Temple's inequality for two electrons on a graph of six sites and eleven bonds

The bonds ⟨ij⟩ are 1–2, 2–3, 2–4, 2–5, 2–6, 3–4, 3–5, 3–6, 4–5, 4–6, 5–6. An up and a down electron hop with amplitude −t, and have energy U on the same site and V on bonded sites. Enclose the lowest eigenvalue E₀ for
  (a) t = 2; U = 6; V = −1
  (b) t = 3 on 1–2, 2 on 2–3, 2–4, 2–5, 2–6 and 1 elsewhere; U = 6; V = −4
  (c) t = 1 on 1–2 and 2 elsewhere; U = −8; V = 2

Bounds on energies and overlaps are rounded outwards (lower ones down, upper ones up). Percentages come from the rounded numbers as printed.

(a) Let ψ depend on the particles' sites, in the order named. No off-diagonal element is positive, so by Perron–Frobenius some ground state is nonnegative and has every symmetry. Up to the site permutations (3 4 5 6) and (3 4), and exchanging the electrons, the amplitudes (with their weights) are ψ₁ on [1,1] (1), ψ₂ on [1,2] (2), ψ₃ on [1,3] (8), ψ₄ on [2,2] (1), ψ₅ on [2,3] (8), ψ₆ on [3,3] (4), ψ₇ on [3,4] (12). The weight w counts the configurations that share an amplitude. H is symmetric for the squared norm Σ wψ², and ⟨H⟩ = Σ wψ(Hψ)/Σ wψ². On the amplitudes, H acts as
  (Hψ)₁ = 6ψ₁ − 4ψ₂
  (Hψ)₂ = −2ψ₁ − ψ₂ − 8ψ₃ − 2ψ₄
  (Hψ)₃ = −2ψ₂ − 6ψ₃ − 2ψ₅
  (Hψ)₄ = −4ψ₂ + 6ψ₄ − 16ψ₅
  (Hψ)₅ = −2ψ₃ − 2ψ₄ − 7ψ₅ − 2ψ₆ − 6ψ₇
  (Hψ)₆ = −4ψ₅ + 6ψ₆ − 12ψ₇
  (Hψ)₇ = −4ψ₅ − 4ψ₆ − 9ψ₇

Delete row and column 7. What is left maps (1, 4, 3, 5, 4, 1) to (−10, −40, −34, −50, −46, −10), so none of its levels is below the smallest entry-by-entry ratio of the second vector to the first (Barta). By interlacing, the second level of these equations is at least β = −23/2. Then ⟨(H − E₀)(H − β)⟩ ≥ 0 gives E₀ ≥ ⟨H⟩ − σ²/(β − ⟨H⟩), for a state of variance σ² with ⟨H⟩ < β (Temple), while E₀ ≤ ⟨H⟩.

ψ = (0, 1, 1, 3, 4, 3, 4) has Hψ = (−4, −15, −16, −50, −66, −46, −64), and
  ⟨ψ|ψ⟩ = 2 + 8 + 9 + 128 + 36 + 192 = 375
  ⟨ψ|Hψ⟩ = −30 − 128 − 150 − 2112 − 552 − 3072 = −6044
  ⟨Hψ|Hψ⟩ = 16 + 450 + 2048 + 2500 + 34848 + 8464 + 49152 = 97478
So ⟨H⟩ = −6044/375 ≤ −16.1173 and σ² = 97478/375 − (6044/375)² ≈ 0.1729. In terms of the three sums, Temple's bound is (β⟨ψ|Hψ⟩ − ⟨Hψ|Hψ⟩)/(β⟨ψ|ψ⟩ − ⟨ψ|Hψ⟩), so E₀ ≥ [−(23/2)·(−6044) − 97478]/[−(23/2)·375 + 6044] ≥ −16.1548.

ψ = (1, 4, 4, 12, 16, 11, 15) has Hψ = (−10, −62, −64, −200, −256, −178, −243), and
  ⟨ψ|ψ⟩ = 1 + 32 + 128 + 144 + 2048 + 484 + 2700 = 5537
  ⟨ψ|Hψ⟩ = −10 − 496 − 2048 − 2400 − 32768 − 7832 − 43740 = −89294
  ⟨Hψ|Hψ⟩ = 100 + 7688 + 32768 + 40000 + 524288 + 126736 + 708588 = 1440168
So ⟨H⟩ = −89294/5537 ≤ −16.1267 and σ² = 1440168/5537 − (89294/5537)² ≈ 0.0258. Then E₀ ≥ [−(23/2)·(−89294) − 1440168]/[−(23/2)·5537 + 89294] ≥ −16.1324. This state's squared overlap with the ground state is at least (β − ⟨H⟩)/(β − E₀) (Eckart), and so by the lower bound at least 0.998.

Hence −16.1324 ≤ E₀ ≤ −16.1267, a gap of 0.038% of the trial energy's depth below the best unsymmetrized configuration (at −1). Numerically (uncertified) E₀ ≈ −16.12832, so the lower bound has 72% of the slack.

(b) Now
  (Hψ)₁ = 6ψ₁ − 6ψ₂
  (Hψ)₂ = −3ψ₁ − 4ψ₂ − 8ψ₃ − 3ψ₄
  (Hψ)₃ = −2ψ₂ − 3ψ₃ − 3ψ₅
  (Hψ)₄ = −6ψ₂ + 6ψ₄ − 16ψ₅
  (Hψ)₅ = −3ψ₃ − 2ψ₄ − 7ψ₅ − 2ψ₆ − 6ψ₇
  (Hψ)₆ = −4ψ₅ + 6ψ₆ − 6ψ₇
  (Hψ)₇ = −4ψ₅ − 2ψ₆ − 8ψ₇

Delete row and column 5. What is left maps (2, 5, 2, 2, 1, 2) to (−18, −48, −16, −18, −6, −18), so β = −48/5.

ψ = (0, 2, 1, 3, 3, 1, 2) has Hψ = (−12, −25, −16, −42, −44, −18, −30), and
  ⟨ψ|ψ⟩ = 8 + 8 + 9 + 72 + 4 + 48 = 149
  ⟨ψ|Hψ⟩ = −100 − 128 − 126 − 1056 − 72 − 720 = −2202
  ⟨Hψ|Hψ⟩ = 144 + 1250 + 2048 + 1764 + 15488 + 1296 + 10800 = 32790
So ⟨H⟩ = −2202/149 ≤ −14.7785 and σ² = 32790/149 − (2202/149)² ≈ 1.6624. Then E₀ ≥ [−(48/5)·(−2202) − 32790]/[−(48/5)·149 + 2202] = −9709/643 ≥ −15.0996.

ψ = (3, 9, 6, 15, 16, 6, 11) has Hψ = (−36, −138, −84, −220, −238, −94, −164), and
  ⟨ψ|ψ⟩ = 9 + 162 + 288 + 225 + 2048 + 144 + 1452 = 4328
  ⟨ψ|Hψ⟩ = −108 − 2484 − 4032 − 3300 − 30464 − 2256 − 21648 = −64292
  ⟨Hψ|Hψ⟩ = 1296 + 38088 + 56448 + 48400 + 453152 + 35344 + 322752 = 955480
So ⟨H⟩ = −64292/4328 ≤ −14.8548 and σ² = 955480/4328 − (64292/4328)² ≈ 0.0991. Then E₀ ≥ [−(48/5)·(−64292) − 955480]/[−(48/5)·4328 + 64292] ≥ −14.8738. This state's squared overlap with the ground state is at least 0.996.

Hence −14.8738 ≤ E₀ ≤ −14.8548, a gap of 0.18% of the trial energy's depth below the best unsymmetrized configuration (at −4). Numerically E₀ ≈ −14.8615, so the lower bound has 65% of the slack.

(c) Now
  (Hψ)₁ = −8ψ₁ − 2ψ₂
  (Hψ)₂ = −ψ₁ + 2ψ₂ − 8ψ₃ − ψ₄
  (Hψ)₃ = −2ψ₂ − 6ψ₃ − ψ₅
  (Hψ)₄ = −2ψ₂ − 8ψ₄ − 16ψ₅
  (Hψ)₅ = −ψ₃ − 2ψ₄ − 4ψ₅ − 2ψ₆ − 6ψ₇
  (Hψ)₆ = −4ψ₅ − 8ψ₆ − 12ψ₇
  (Hψ)₇ = −4ψ₅ − 4ψ₆ − 6ψ₇

Delete row and column 7. What is left maps (1, 1, 1, 3, 1, 1) to (−10, −10, −9, −42, −13, −12), so β = −14.

ψ = (0, 0, 0, 2, 1, 2, 1) has Hψ = (0, −2, −1, −32, −18, −32, −18), and
  ⟨ψ|ψ⟩ = 4 + 8 + 16 + 12 = 40
  ⟨ψ|Hψ⟩ = −64 − 144 − 256 − 216 = −680
  ⟨Hψ|Hψ⟩ = 8 + 8 + 1024 + 2592 + 4096 + 3888 = 11616
So ⟨H⟩ = −680/40 = −17 and σ² = 11616/40 − (680/40)² = 1.4. Then E₀ ≥ [−14·(−680) − 11616]/[−14·40 + 680] = −262/15 ≥ −17.4667.

ψ = (0, 1, 1, 14, 8, 14, 8) has Hψ = (−2, −20, −16, −242, −137, −240, −136), and
  ⟨ψ|ψ⟩ = 2 + 8 + 196 + 512 + 784 + 768 = 2270
  ⟨ψ|Hψ⟩ = −40 − 128 − 3388 − 8768 − 13440 − 13056 = −38820
  ⟨Hψ|Hψ⟩ = 4 + 800 + 2048 + 58564 + 150152 + 230400 + 221952 = 663920
So ⟨H⟩ = −38820/2270 = −3882/227 ≤ −17.1013 and σ² = 663920/2270 − (38820/2270)² ≈ 0.0206. Then E₀ ≥ [−14·(−38820) − 663920]/[−14·2270 + 38820] = −3011/176 ≥ −17.1080. This state's squared overlap with the ground state is at least 0.997.

Hence −17.1080 ≤ E₀ ≤ −17.1013, a gap of 0.074% of the trial energy's depth below the best unsymmetrized configuration (at −8). Numerically E₀ ≈ −17.10293, so the lower bound has 76% of the slack.